The first electron miniband of a CdTe/CdMgTe superlattice with three layers in 9 nm

At zero in-plane momentum, an electron's envelope u(z) has H = −(d/dz) p (d/dz) + V, with p = (38.1/m) meV nm² for a relative mass m. These model layers repeat without end:

layer | material | d (nm) | V (meV) | m
1 | Cd0.7Mg0.3Te | 2 | 360 | 0.12
2 | CdTe | 6 | 0 | 0.1
3 | Cd0.9Mg0.1Te | 1 | 120 | 0.11

Enclose miniband 1 for all Bloch vectors, in meV.

All bounds are rounded outwards (lower ones down, upper ones up). Widths, gaps and percentages come from the printed bounds.

A free (Neumann) cut lets u jump, so it can only lower the levels. A hard (Dirichlet) one forces u = 0, and can only raise them. Neither leaves any dependence on the Bloch vector. Cutting all three interfaces leaves boxes with levels V + p(jπ/d)², from j = 0 if free and j = 1 if hard. Here p ≈ 317.5, 381.0, 346.36 and pπ²/d² ≈ 783.4, 104.5, 3418. Rounded outwards, the free levels start 0, 104 and the hard ones 105, 418.

Each level is certified by a count. A layer's solution with end values u and w gives ⟨H − E⟩ = a(u² + w²) − 2buw, where q = √(|E − V|/p), a = pq cot qd and b = pq/sin qd (hyperbolic if E < V). Adding these forms gives an exact Schur complement, a cyclic matrix in which neighbouring interfaces couple by −b (the last by +b if u is antiperiodic). So the levels below E number Σ ⌊qd/π⌋, over layers with E > V, plus that matrix's negative pivots (Wittrick–Williams).

By Floquet theory the bottom of miniband 1 is the first periodic level. At E = 44.5, with p and q unrounded in the later columns:

layer | E − V | q | qd | a | b
1 | −315.5 | 0.9968 | 1.994 | 328.46 | 87.84
2 | 44.5 | 0.3418 | 2.051 | −67.75 | 146.78
3 | −75.5 | 0.4669 | 0.467 | 371.17 | 334.09

From the interface before layer 1, the diagonal is 699.63, 260.71, 303.42 and the corner entry −334.09. These rounded entries have pivots 700, 250, 1.2, of the same signs as the exact ones, so the count is 0 + 0 = 0 and the bottom is above 44.5.

The top of miniband 1 is the first antiperiodic level. At E = 53:

layer | E − V | q | qd | a | b
1 | −307 | 0.9833 | 1.967 | 324.675 | 89.115
2 | 53 | 0.3730 | 2.238 | −111.896 | 180.869
3 | −67 | 0.4398 | 0.440 | 368.414 | 335.444

From the interface before layer 1, the diagonal is 693.089, 212.779, 256.518 and the corner entry 335.444. These rounded entries have pivots 693, 201, −0.069, of the same signs as the exact ones, so the count is 0 + 1 = 1 and the top is below 53.

Bisecting on the same count gives the levels for each choice of cut:

cut at | bottom ≥ | top ≤ | excess over the last row's width | time
every interface | 0 | 105 | 1149% | –
middle of layer 1 only | 44.25 | 53.30 | 7.6% | 0.1 s on average
middle of layer 2 only | 42 | 162 | 1327% | –
middle of layer 3 only | 28.8 | 64.0 | 319% | –
no cut | 44.59 | 53.00 | – | 0.2 s

The free cut in layer 1 loses about 0.34 at the bottom. Adding γu² just after it and subtracting γu² just before it changes nothing in the uncut crystal, but makes the bound 44.50 at γ = 29, 44.59 at γ = 58 and 44.13 at γ = 120 meV nm. These γ are chosen from the uncut crystal's edge state, as about half, once and twice its p(du/dz)/u ≈ 58.1 there.

With no cut, the bottom is also at most 44.60 and the top at least 52.99, so the width lies in [8.39, 8.41]. Miniband 2 starts in [168.78, 168.79], so the gap above lies in [115.78, 115.80].